Spectral gap of a quantum graph with 14 vertices and 18 wires

The wires are AB, AK, BC, BE, CD, CF, DK, EH, HI, IM of length 1; AL, DF, EJ, FG, GI, GJ, HK, JN of length 3. The Hamiltonian is −d²/dx², with ψ continuous and outgoing slopes that add up to zero at each vertex, so λ₁ = 0. Bound the gap λ₂. Does an extra wire raise it or lower it?

Bounds are rounded outwards (lower ones down, upper ones up). Percentages and ratios come from the printed bounds.

Cutting AL, IM or JN disconnects the graph, so rearrangement compares it only with an interval of the same length 34 (Nicaise): λ₂ ≥ π²/1156 ≥ 0.00853.

From above, take ψ linear on each wire, with A = −5, B = −3, C = −3, D = −4, E = 0, F = −3, G = 3, H = −1, I = 0, J = 8, K = −4, L = −7, M = 0, N = 12.

wire | ℓ | ∫ψ′² | ∫ψ | ∫ψ²
AB | 1 | 4 | −4 | 49/3
AK | 1 | 1 | −9/2 | 61/3
AL | 3 | 4/3 | −18 | 109
BC | 1 | 0 | −3 | 9
BE | 1 | 9 | −3/2 | 3
CD | 1 | 1 | −7/2 | 37/3
CF | 1 | 0 | −3 | 9
DF | 3 | 1/3 | −21/2 | 37
DK | 1 | 0 | −4 | 16
EH | 1 | 1 | −1/2 | 1/3
EJ | 3 | 64/3 | 12 | 64
FG | 3 | 12 | 0 | 9
GI | 3 | 3 | 9/2 | 9
GJ | 3 | 25/3 | 33/2 | 97
HI | 1 | 1 | −1/2 | 1/3
HK | 3 | 3 | −15/2 | 21
IM | 1 | 0 | 0 | 0
JN | 3 | 16/3 | 30 | 304
all | 34 | 215/3 | 5/2 | 2210/3

With its mean removed, λ₂ ≤ (215/3)/(2210/3 − (5/2)²/34) = 5848/60097 ≤ 0.09731.

On all such functions, ∫ψ′² − 0.093∫ψ² has the diagonal (2.178, 2.907, 2.907, 2.178, 2.178, 1.450, 0.721, 2.178, 2.178, 0.721, 2.178, 0.2403, 0.969, 0.2403) and the off-diagonals −1.0155 for ℓ = 1 and −0.3798 for ℓ = 3. Of its pivots 2.18, 2.43, 2.48, 1.76, 1.67, 0.638, 0.495, 1.51, 1.10, −0.060, 17.3, 0.210, 0.411, 0.0064, one is negative, so these functions' gap exceeds 0.093. The rest of a general ψ vanishes at the vertices, adds its energy without a cross term, and costs at least π²/9. By Cauchy–Schwarz, 1/λ₂ ≤ 1/0.093 + 9/π², so λ₂ ≥ 0.08572. Dividing the wires into equal elements, the same two arguments give:

length | nodes | lower | upper | width/upper | time
1 | 30 | 0.08879 | 0.08960 | 0.90% | 2 ms
1/2 | 64 | 0.08889 | 0.08910 | 0.24% | 4 ms
1/4 | 132 | 0.088926 | 0.088977 | 0.057% | 10 ms
1/8 | 268 | 0.088932 | 0.088946 | 0.016% | 50 ms

On a wire of length ℓ, a solution of energy k² is fixed by its end values, which allows an exact count. The number of levels below k² is Σ⌊kℓ/π⌋ plus the number of negative Gaussian pivots of the vertex matrix with diagonal Σ cot kℓ and off-diagonals −1/sin kℓ.

Here every kℓ is below π, so only the pivots count.

k | pivots, A to N | count
0.29821 | 7.31, 8.18, 8.34, 5.92, 5.59, 2.14, 1.64, 5.06, 3.68, −0.284, 41.5, 0.690, 1.38, 0.00011 | 1
0.29822 | 7.31, 8.17, 8.34, 5.92, 5.59, 2.14, 1.64, 5.06, 3.68, −0.284, 41.4, 0.690, 1.38, −1.3×10⁻⁶ | 2

The count alone gives 0.0889292 ≤ λ₂ ≤ 0.0889352, and its lower bound is 10 times the first one. The elements' best lower bound is sharper, so in all 0.088932 ≤ λ₂ ≤ 0.0889352.

An extra wire adds both a connection and some length. The same count is repeated for four of the 91 pairs of vertices, starting where the trial ψ differs most.

added | ℓ | trial ψ at its vertices | new λ₂ ≥ | new λ₂ ≤ | change of midpoint
LN | 1 | −7, 12 | 0.13572 | 0.13573 | +53%
LN | 3 | −7, 12 | 0.10155 | 0.10156 | +14%
LN | 8 | −7, 12 | 0.055139 | 0.055141 | −38%
EL | 1 | 0, −7 | 0.097062 | 0.097063 | +9.1%
EL | 3 | 0, −7 | 0.093006 | 0.093007 | +4.6%
EL | 8 | 0, −7 | 0.069492 | 0.069493 | −22%
BM | 1 | −3, 0 | 0.090782 | 0.090784 | +2.1%
BM | 3 | −3, 0 | 0.089123 | 0.089124 | +0.21%
BM | 8 | −3, 0 | 0.082829 | 0.082830 | −6.9%
CK | 1 | −3, −4 | 0.087714 | 0.087715 | −1.4%
CK | 3 | −3, −4 | 0.084312 | 0.084313 | −5.2%
CK | 8 | −3, −4 | 0.072789 | 0.072791 | −18%

Among these, the largest rise is 53%, for LN of length 1, and the largest fall is 38%, for LN of length 8.